Ground-state bootstrap of a Kerr oscillator with four-photon driving

A bosonic mode a has, with no cut-off on the number of quanta,
  H = a†²a² − 4a†a − 0.1(a†⁴ + a⁴).
Bound its lowest eigenvalue E₀ on both sides.

Bounds, including derived ones, are rounded outwards (lower ones down, upper ones up). Widths, growth factors and percentages come from the printed numbers.

H conserves a†a modulo 4. Means are taken in a ground state, averaged over all phase rotations that fix H and complex conjugation, so they are real. The equation of motion is
  [a, H] = −0.4a†³ + 2a†a² − 4a
For y(m, n) = ⟨a†ᵐaⁿ⟩, stationarity is the recursion
  0.4n y(m + 3, n − 1) + 2(m − n) y(m + 1, n + 1) − 0.4m y(m − 1, n + 3) + 0.6n(n − 1) y(m + 2, n − 2) + (m − n)(m + n − 5) y(m, n) − 0.6m(m − 1) y(m − 2, n + 2) + 0.4n(n − 2)(n − 1) y(m + 1, n − 3) − 0.4m(m − 2)(m − 1) y(m − 3, n + 1) + 0.1n(n − 3)(n − 2)(n − 1) y(m, n − 4) − 0.1m(m − 3)(m − 2)(m − 1) y(m − 4, n) = 0
Some of its first cases, as ⟨[O, H]⟩ = 0, are
  O = a⁴: 8⟨a†a⁵⟩ − 1.6⟨a†³a³⟩ − 4⟨a⁴⟩ − 7.2⟨a†²a²⟩ − 9.6⟨a†a⟩ − 2.4 = 0
  O = a†a⁵: 0.4⟨a⁸⟩ + 8⟨a†²a⁶⟩ − 2⟨a†⁴a⁴⟩ + 4⟨a†a⁵⟩ − 12⟨a†³a³⟩ − 24⟨a†²a²⟩ − 12⟨a†a⟩ = 0
No operator lowers the ground energy, so ⟨O†[H, O]⟩ ≥ 0:
  O = a: 0.4⟨a⁴⟩ − 2⟨a†²a²⟩ + 4⟨a†a⟩ ≥ 0
  O = a†: −0.4⟨a⁴⟩ + 2⟨a†²a²⟩ − 4 ≥ 0
  O = a†a: 1.6⟨a⁴⟩ ≥ 0
  O = a²: 0.8⟨a†a⁵⟩ − 4⟨a†³a³⟩ + 1.2⟨a⁴⟩ + 6⟨a†²a²⟩ ≥ 0
  O = a†²: −0.8⟨a†a⁵⟩ + 4⟨a†³a³⟩ − 2.8⟨a⁴⟩ + 18⟨a†²a²⟩ − 12 ≥ 0

For a short certificate, H equals −8.5 + Σ v†Gv, where the positive pivots of G's Gaussian elimination show that it is a sum of squares:
  v = (a†a, 1), G = [0.765, −2.4991; −2.4991, 8.3834], pivots ≈ 0.77, 0.22
    v†Gv = 0.765a†²a² − 4.2332a†a + 8.3834
  v = (a², a†²), G = [0.1767, −0.1; −0.1, 0.0583], pivots ≈ 0.18, 0.0017
    v†Gv = −0.1(a†⁴ + a⁴) + 0.235a†²a² + 0.2332a†a + 0.1166
So E₀ ≥ −8.5. With squares only, the optimum has ⟨(a†a − 3)(a†a − 4)⟩ = −0.19, which no whole number of quanta allows. Imposing (a†a − 2)(a†a − 3) ≥ 0, (a†a − 3)(a†a − 4) ≥ 0 and (a†a − 4)(a†a − 5) ≥ 0, chosen near the mean number of quanta that diagonalization gives, closes 2.9% of its distance from the best upper bound found below.

By themselves, squares O†O with O above degree 2 add nothing, since their leading terms can't cancel. They count in the rows that impose both ⟨O†O⟩ ≥ 0 and ⟨O†[H, O]⟩ ≥ 0, which do not use the products. The table has the least and greatest ⟨H⟩ that the constraints allow, for all O up to a degree, from exactly checked semidefinite duals. The width between them is relative to 1.44, the best upper bound's gain over the best coherent state, whose energy is about −5.

constraints | free moments | lower | upper | width | seconds
squares only | 3 | −8.243 | none | — | 0.03
squares and such products | 3 | −8.191 | none | — | 0.04
both, degree 2 | 4 | −8.243 | −1.99 | 4.3 | 0.06
both, degree 3 | 6 | −7.43 | −3.27 | 2.9 | 0.08
both, degree 4 | 7 | −6.57 | −3.49 | 2.1 | 0.09
both, degree 5 | 9 | −6.4387 | −6.19 | 0.17 | 0.1
both, degree 6 | 10 | −6.43504525 | −6.31 | 0.087 | 0.2
both, degree 7 | 12 | −6.43504525 | −6.4350438 | 1.0×10⁻⁶ | 0.3

A trial state with 70 oscillator states gives E₀ ≤ −6.43504524. With constraints left out at degree 6, and a looser tolerance that alone can cost up to 2×10⁻⁸, each bound's distance from the opposite end of the best interval, [−6.43504525, −6.43504524], grows by the factor in brackets:

restriction | lower | upper
O above degree 2 only annihilates | −7.13 (×6.9×10⁷) | −1.99 (×36)
O above degree 2 has at most one creation operator | −7.12 (×6.8×10⁷) | −2.33 (×33)
⟨O†[H, O]⟩ ≥ 0 only to degree 5, stationarity kept | −6.43504526 (×2.0) | −6.31 (×1.0)
⟨O†O⟩ only to degree 5 | −6.43504546 (×22) | −6.19 (×2.0)

With ⟨H⟩ at most the trial state's energy, the constraints bound other means, beside uncertified values.

mean of | certified at degree 6 | an optimum with squares only
a†a | [3.09099, 3.09100] | 3.25
a†²a² | [6.83072, 6.83073] | 7.33

The best coherent state, rounded to a = 1.6, gives E₀ ≤ −4.997. On the Fock states |3⟩, |7⟩, |11⟩,
  H = [−6, −0.2√210, 0; −0.2√210, 14, −1.2√55; 0, −1.2√55, 66],
and the vector (1, 0.15, 0.02) gives E₀ ≤ −6.43413. The ratio ⟨a†²a²⟩/⟨a†a⟩² is in [0.7149, 0.7150], so the number distribution is narrower than Poisson's.